Grand potential of free fermions on the stacked kagome lattice with two types of bond at T = 1

The infinite stacked kagome lattice has sites A, B and C in each cell (r₁,r₂,r₃). With a bare letter meaning cell 0, the bonds of type 1 are the translates of A–A(0,0,1), A–B, A–B(−1,0,0), A–C, A–C(0,−1,0), B–B(0,0,1), B–C and B–C(1,−1,0); those of type 2 are the translates of C–C(0,0,1). Spinless fermions hop with the one-particle matrix h, whose elements are −3 on type 1 and −1 on type 2, with site energies −1 measured from the chemical potential. With Boltzmann's constant 1, bound W = −1/2 − T ln 2 − Ω, where Ω is the grand potential per site.

Bounds are rounded outwards (lower ones down, upper ones up), and the gaps between them come from the printed numbers.

Over h's eigenvalues ε, Ω = ⟨ε⟩/2 − T⟨ln 2cosh(ε/2T)⟩. So W is the mean of g(x) = ln cosh((1/2)√x) over the spectrum of x = h². As a sum of T ln(1 + x/ν²) over Matsubara frequencies ν, g has derivatives of alternating sign. The absolute entries of h map the site weights (5, 5, 4) to (89, 89, 72), at most 18 times as much, so x ≤ 324.

Summing the squares in a row of hᵏ gives the diagonal of h²ᵏ.
At A and B, h²: 6×3² + 1² = 55; h⁴: 55² + 4×18² + 4×15² + 4×12² + 10×9² + 2×6² = 6679; h⁶: 2×387² + 2×378² + 2×303² + 271² + 4×117² + 4×99² + 16×81² + 12×63² + 2×54² + 4×39² + 16×27² = 1112509.
At C, h²: 4×3² + 3×1² = 39; h⁴: 39² + 4×15² + 8×12² + 8×9² + 2×2² + 2×1² = 4231; h⁶: 4×303² + 223² + 2×186² + 8×99² + 8×81² + 8×63² + 2×54² + 8×45² + 8×39² + 12×27² + 2×3² + 2×1² = 691773.

For k = 0, 1, …, the moments mₖ = ⟨xᵏ⟩ begin 1, 149/3, 5863, 2916791/3, 583570181/3, 43546209273, 10462205310813. The means of (324 − x)xᵏ begin 823/3, 10229, 2782045/3, 361470103/3, 19479370275, 3646766493639.

A Gauss, Radau or Lobatto rule replaces the spectrum by a few weighted nodes with the same moments up to order K, fixing none, one or both ends of x's range as nodes. The others are the roots of a polynomial that is orthogonal under the weight which vanishes at those ends. The rule integrates a Hermite interpolant of g, whose remainder has one sign, so rules with a node at 0 give lower bounds and the others upper bounds.
K = 1: Lobatto gives (823/972) g(0) + (149/972) g(324), so W ≥ 1.273.
   Gauss gives g(149/3), so W ≤ 2.832.
K = 2: Radau gives 0.57926 g(0) + 0.42074 g(118.05), so W ≥ 1.994.
   Radau gives 0.9568 g(37.29) + 0.04318 g(324) ≈ 2.260 + 0.359, so W ≤ 2.619.
K = 3: Lobatto gives 0.4985 g(0) + 0.4835 g(90.66) + 0.01799 g(324) ≈ 0 + 1.967 + 0.149, so W ≥ 2.116.
   Gauss, from the roots of 15283x² − 3064806x + 62614469, gives 0.8278 g(23.09) + 0.17218 g(177.45) ≈ 1.4218 + 1.0275, so W ≤ 2.450.
K = 4: Radau, from the roots of x² − 284.67x + 14028, gives 0.4101 g(0) + 0.5122 g(63.40) + 0.07770 g(221.3) ≈ 0 + 1.684 + 0.524, so W ≥ 2.208.
   Radau, from the roots of x² − 157.37x + 2487.3, gives 0.7527 g(17.82) + 0.2378 g(139.5) + 0.009463 g(324) ≈ 1.078 + 1.240 + 0.079, so W ≤ 2.397.

Gaps are relative to the last row's midpoint, W ≈ 2.30, and some odd K are skipped.
K | W ≥ | W ≤ | gap/W
5 | 2.239 | 2.352 | 4.9%
6 | 2.267 | 2.336 | 3.0%
7 | 2.278 | 2.322 | 1.9%
8 | 2.288 | 2.316 | 1.2%
10 | 2.296 | 2.308 | 0.52%
12 | 2.2997 | 2.3045 | 0.21%
14 | 2.3010 | 2.3032 | 0.096%
These rules and 14 exact moments took 0.4 s. The high-temperature series begins with about 6.208 − 30.54 + 337.6 − 5126 ≈ −4813, with growing terms. Over a range of T, K = 8 gives:
T | W ≥ | W ≤
4 | 1.252529 | 1.252538
2 | 1.8392 | 1.8411
1 | 2.288 | 2.316
1/2 | 2.543 | 2.629
1/4 | 2.672 | 2.801

The derivatives of ½√x tanh(√x/2T) and of √x alternate too. At K = 14, the first gives the energy −3.344 ≤ ⟨H − μN⟩ ≤ −3.331 per site, hence for the entropy s = (⟨H − μN⟩ − Ω)/T, 0.150 ≤ s ≤ 0.166. The second gives −3.440 ≤ Ω ≤ −3.371 at T = 0.